The minimal polynomial of five Pauli strings on three qubits

Each site has a spin ½ with Pauli matrices X, Y, Z, and a string is a product of these. Without writing a matrix, find the lowest eigenvalue E₀ of
  (a) H = −2X₃ − 3Y₁Y₃ + 3X₂Z₃ − 3Z₂Z₃ + 4Z₁X₂Z₃
  (b) H = 2X₃ + Y₁Y₃ + X₂Z₃ − 4Z₂Z₃ + 2Z₁X₂Z₃
  (c) H = −2X₃ + 3Y₁Y₃ + 2X₂Z₃ − 2Z₂Z₃ + Z₁X₂Z₃
  (d) H = −X₃ − Y₁Y₃ + X₂Z₃ + Z₂Z₃ + Z₁X₂Z₃

Bounds are rounded outwards (lower ones down, upper ones up). Percentages come from the rounded numbers as printed, and are rounded up.

(a) In H², only commuting pairs leave cross terms:
  2(−3Y₁Y₃)(4Z₁X₂Z₃) = 24X₁X₂X₃
  2(3X₂Z₃)(4Z₁X₂Z₃) = 24Z₁
Multiplying on,
  H² = 47 + 24X₁X₂X₃ + 24Z₁
  H³ = −94X₃ − 237Y₁Y₃ + 237X₂Z₃ − 141Z₂Z₃ + 332Z₁X₂Z₃ − 48X₁X₂ + 72X₁Y₂Y₃ − 48Z₁X₃ − 72Z₁Z₂Z₃
  H⁴ = 3361 + 2256X₁X₂X₃ + 2256Z₁

Try H⁴ = a + bH + cH² + dH³. Four of the coefficients require
  X₁X₂X₃: 24c = 2256
  X₁X₂: −48d = 0
  constant: a + 47c = 3361
  X₃: −2b − 94d = 0
The only solution is a = −1057, b = 0, c = 94, d = 0, and it fits every string. No lower degree works, so the eigenvalues are exactly the roots of x⁴ − 94x² + 1057. The largest x² is 47 + 24√2 ≈ 80.9411, so E₀ = −√(47 + 24√2).

For comparison, take the state (unnormalized, with Z = 1 on ↑):
  7|↑↑↑⟩ − 5|↑↓↑⟩ − 2|↑↓↓⟩ − |↓↑↑⟩ − 2|↓↑↓⟩ + 3|↓↓↓⟩ on sites 1, 2 and 3, with ⟨X₃⟩ = 6/23, ⟨Y₁Y₃⟩ = 29/46, ⟨X₂Z₃⟩ = −29/46, ⟨Z₂Z₃⟩ = 17/46, ⟨Z₁X₂Z₃⟩ = −41/46
This gives ⟨H⟩ = −2·(6/23) − 3·(29/46) + 3·(−29/46) − 3·(17/46) + 4·(−41/46) = −413/46 ≤ −8.9782. So −8.9968 ≤ E₀ ≤ −8.9967, and that state misses at most 0.21% of E₀.

(b) The cross terms are
  2(Y₁Y₃)(2Z₁X₂Z₃) = −4X₁X₂X₃
  2(X₂Z₃)(2Z₁X₂Z₃) = 4Z₁
Multiplying on,
  H² = 26 − 4X₁X₂X₃ + 4Z₁
  H³ = 52X₃ + 34Y₁Y₃ + 34X₂Z₃ − 104Z₂Z₃ + 60Z₁X₂Z₃ − 8X₁X₂ − 16X₁Y₂Y₃ + 8Z₁X₃ − 16Z₁Z₂Z₃
  H⁴ = 708 − 208X₁X₂X₃ + 208Z₁

Try H⁴ = a + bH + cH² + dH³. Four of the coefficients require
  X₁X₂X₃: −4c = −208
  X₁X₂: −8d = 0
  constant: a + 26c = 708
  X₃: 2b + 52d = 0
The only solution is a = −644, b = 0, c = 52, d = 0, which fits every string and gives x⁴ − 52x² + 644. The largest x² is 26 + 4√2 ≈ 31.6569, so E₀ = −√(26 + 4√2).

For comparison, take the state:
  4|↑↑↑⟩ − 2|↑↓↑⟩ + 3|↑↓↓⟩ − |↓↑↑⟩ + |↓↑↓⟩ − 2|↓↓↓⟩ on sites 1, 2 and 3, with ⟨X₃⟩ = −2/5, ⟨Y₁Y₃⟩ = −16/35, ⟨X₂Z₃⟩ = −12/35, ⟨Z₂Z₃⟩ = 5/7, ⟨Z₁X₂Z₃⟩ = −4/7
This gives ⟨H⟩ = 2·(−2/5) − 16/35 − 12/35 − 4·(5/7) + 2·(−4/7) = −28/5 = −5.6. So −5.6265 ≤ E₀ ≤ −5.6264, and that state misses at most 0.48% of E₀.

(c) The cross terms are
  2(3Y₁Y₃)(Z₁X₂Z₃) = −6X₁X₂X₃
  2(2X₂Z₃)(Z₁X₂Z₃) = 4Z₁
Multiplying on,
  H² = 22 − 6X₁X₂X₃ + 4Z₁
  H³ = −44X₃ + 72Y₁Y₃ + 48X₂Z₃ − 44Z₂Z₃ + 48Z₁X₂Z₃ + 12X₁X₂ − 12X₁Y₂Y₃ − 8Z₁X₃ − 8Z₁Z₂Z₃
  H⁴ = 536 − 264X₁X₂X₃ + 176Z₁

Try H⁴ = a + bH + cH² + dH³. Four of the coefficients require
  X₁X₂X₃: −6c = −264
  X₁X₂: 12d = 0
  constant: a + 22c = 536
  X₃: −2b − 44d = 0
The only solution is a = −432, b = 0, c = 44, d = 0, which fits every string and gives x⁴ − 44x² + 432. The largest x² is 22 + 2√13 ≈ 29.2111, so E₀ = −√(22 + 2√13).

For comparison, take the state:
  5|↑↑↑⟩ − 4|↑↓↑⟩ − 2|↑↓↓⟩ + |↓↑↑⟩ + 2|↓↑↓⟩ − 3|↓↓↓⟩ on sites 1, 2 and 3, with ⟨X₃⟩ = 20/59, ⟨Y₁Y₃⟩ = −44/59, ⟨X₂Z₃⟩ = −28/59, ⟨Z₂Z₃⟩ = 19/59, ⟨Z₁X₂Z₃⟩ = −52/59
This gives ⟨H⟩ = −2·(20/59) + 3·(−44/59) + 2·(−28/59) − 2·(19/59) − 52/59 = −318/59 ≤ −5.3898. So −5.4048 ≤ E₀ ≤ −5.4047, and that state misses at most 0.28% of E₀.

(d) The cross terms are
  2(−Y₁Y₃)(Z₁X₂Z₃) = 2X₁X₂X₃
  2(X₂Z₃)(Z₁X₂Z₃) = 2Z₁
Multiplying on,
  H² = 5 + 2X₁X₂X₃ + 2Z₁
  H³ = −5X₃ − 7Y₁Y₃ + 7X₂Z₃ + 5Z₂Z₃ + 9Z₁X₂Z₃ − 2X₁X₂ − 2X₁Y₂Y₃ − 2Z₁X₃ + 2Z₁Z₂Z₃
  H⁴ = 33 + 20X₁X₂X₃ + 20Z₁

Try H⁴ = a + bH + cH² + dH³. Four of the coefficients require
  X₁X₂X₃: 2c = 20
  X₁X₂: −2d = 0
  constant: a + 5c = 33
  X₃: −b − 5d = 0
The only solution is a = −17, b = 0, c = 10, d = 0, which fits every string and gives x⁴ − 10x² + 17. The largest x² is 5 + 2√2 ≈ 7.8284, so E₀ = −√(5 + 2√2).

For comparison, take the state:
  5|↑↑↑⟩ + 6|↑↑↓⟩ − 6|↑↓↑⟩ + 2|↑↓↓⟩ + |↓↑↑⟩ − 2|↓↑↓⟩ + 2|↓↓↑⟩ + 2|↓↓↓⟩ on sites 1, 2 and 3, with ⟨X₃⟩ = 20/57, ⟨Y₁Y₃⟩ = 32/57, ⟨X₂Z₃⟩ = −12/19, ⟨Z₂Z₃⟩ = −23/57, ⟨Z₁X₂Z₃⟩ = −16/19
This gives ⟨H⟩ = −20/57 − 32/57 − 12/19 − 23/57 − 16/19 = −53/19 ≤ −2.7894. So −2.798 ≤ E₀ ≤ −2.7979, and that state misses at most 0.31% of E₀.